Lower bounds from spin-reflection positivity for a 15-site piece of the square lattice in the attractive Hubbard model

The sites, with one orbital each, lie on a square grid:

 1   2   3
 4       5   6   7
 8   9  10  11  12
    13  14
    15

The 18 nearest-neighbour bonds are 1–2–3, 5–6–7, 8–9–10–11–12, 13–14, 1–4, 3–5, 4–8, 5–10, 6–11, 7–12, 9–13, 10–14 and 13–15. The Hamiltonian is H = −t Σ hᵢⱼ + U Σ nᵢ↑nᵢ↓, where hᵢⱼ = Σσ (c†ᵢσ cⱼσ + h.c.) hops along a bond. Here t = 1 and U = −4, so energies are in units of t.

E(N) is the lowest energy of this finite lattice model with N electrons. We certify E(4) and its even neighbours.

Bounds are rounded outwards (lower ones down, upper ones up), unless marked ≈. Differences and percentages come from the printed numbers, and errors marked < are rounded up.

Every multiplet of 4 electrons has a state with two of each spin. Its amplitudes form a 105×105 matrix W, indexed by the up and down occupations a and b. H acts as L(W) = TW + WT + D∘W, where T is the one-body operator for two spinless fermions, ∘ multiplies entries and D(a, b) = −4a·b. So D is minus a Gram matrix.

Replacing a Hermitian W by |W| can't raise that term and changes no other, so some lowest state has W₀ ⪰ 0 (Lieb). If W ≻ 0 and L(W) ⪰ eW, then E(4) tr(W₀W) = tr(W₀L(W)) ≥ e tr(W₀W). This matrix form of Barta's bound needs only 105×105 factorizations for 11,025 amplitudes. The one-electron levels are ±2.740, ±2.047, ±1.761, ±1.367, ±0.955, ±0.592, ±0.262 and 0. W = 1 has L(W) = 2T − 8, so the lowest two give e ≈ 2×(−4.787) − 8 = −17.574. The best determinant found gives −11.43861 and a converged Lanczos vector −12.58375. Errors below are measured from the latter, as shares of the correlation energy between the two, 1.14514.

The matrix exp(−βT) is a number-projected BCS state, and multiplying its entries by exp(−gD), a Gutzwiller factor, keeps it positive. With tr W² = 1 and δ = 10⁻⁷ added to the diagonal, the largest e and the Rayleigh quotient bracket E(4) (a dash is below −100):

β | g = 0 | g = 0.05 | g = 0.1 | g = 0.2 | g = 0.3
0.3 | [−14.0, −11.4] | [−14.4, −11.1] | [−14.8, −10.7] | [−15.5, −10.0] | [−16.0, −9.4]
0.5 | [−28, −11.93] | [−13.38, −11.89] | [−13.8, −11.67] | [−14.5, −10.9] | [−15.2, −10.1]
0.7 | [−73, −11.93] | [−20.3, −12.13] | [−13.14, −12.10] | [−13.9, −11.5] | [−14.7, −10.7]
1.5 | [–, −11.4] | [−35, −11.92] | [−19.3, −12.24] | [−13.9, −12.30] | [−13.8, −11.70]
3 | [–, −11.1] | [−44, −11.65] | [−27, −12.02] | [−18.5, −12.30] | [−16.8, −11.91]
10 | [–, −11.1] | [−59, −11.5] | [−37, −11.93] | [−25, −12.23] | [−21.2, −11.91]

The best lower bound here, at β = 0.7 and g = 0.1, errs by 49%, and the best upper bound, at β = 1.5 and g = 0.2, by 25%. Lanczos vectors grown from W = 1 needn't be positive, so δ is tuned for their lower bounds.

steps | least eigenvalue of W | δ | E(4) ≥ | error | E(4) ≤ | error
4 | −0.01 | 0.1 | −13.89 | 114% | −12.017 | 49%
8 | −0.004 | 0.1 | −14.07 | 130% | −12.475 | 9.5%
12 | −0.003 | 0.1 | −14.83 | 196% | −12.556 | 2.4%
16 | −9×10⁻⁴ | 0.01 | −13.75 | 102% | −12.5808 | 0.26%
24 | 10⁻⁴ | 3×10⁻⁴ | −12.77 | 16% | −12.58373 | 0.0017%
32 | 10⁻⁴ | 3×10⁻⁵ | −12.598 | 1.2% | −12.58375 | <0.0009%

After 86 Lanczos steps, W's eigenvalues begin 0.814, 0.266, 0.237, 0.228 and 0.182. With δ = 10⁻⁹ it proves −12.58376 ≤ E(4) ≤ −12.58375, in 0.09 s. Other sectors go the same way.

N | size of W | free electrons | E(N) ≥ | E(N) ≤ | E(N) − E(N − 2)
2 | 15 | −5.480 | −6.6610 | −6.6608 | –
4 | 105 | −9.574 | −12.5838 | −12.5837 | [−5.9230, −5.9227]
6 | 455 | −13.096 | −18.1307 | −18.1306 | [−5.5470, −5.5468]
8 | 1365 | −15.830 | −23.3983 | −23.3982 | [−5.2677, −5.2675]

So at N = 4 the next pair costs 0.3757 to 0.3762 more than the last, against 0.572 for free electrons.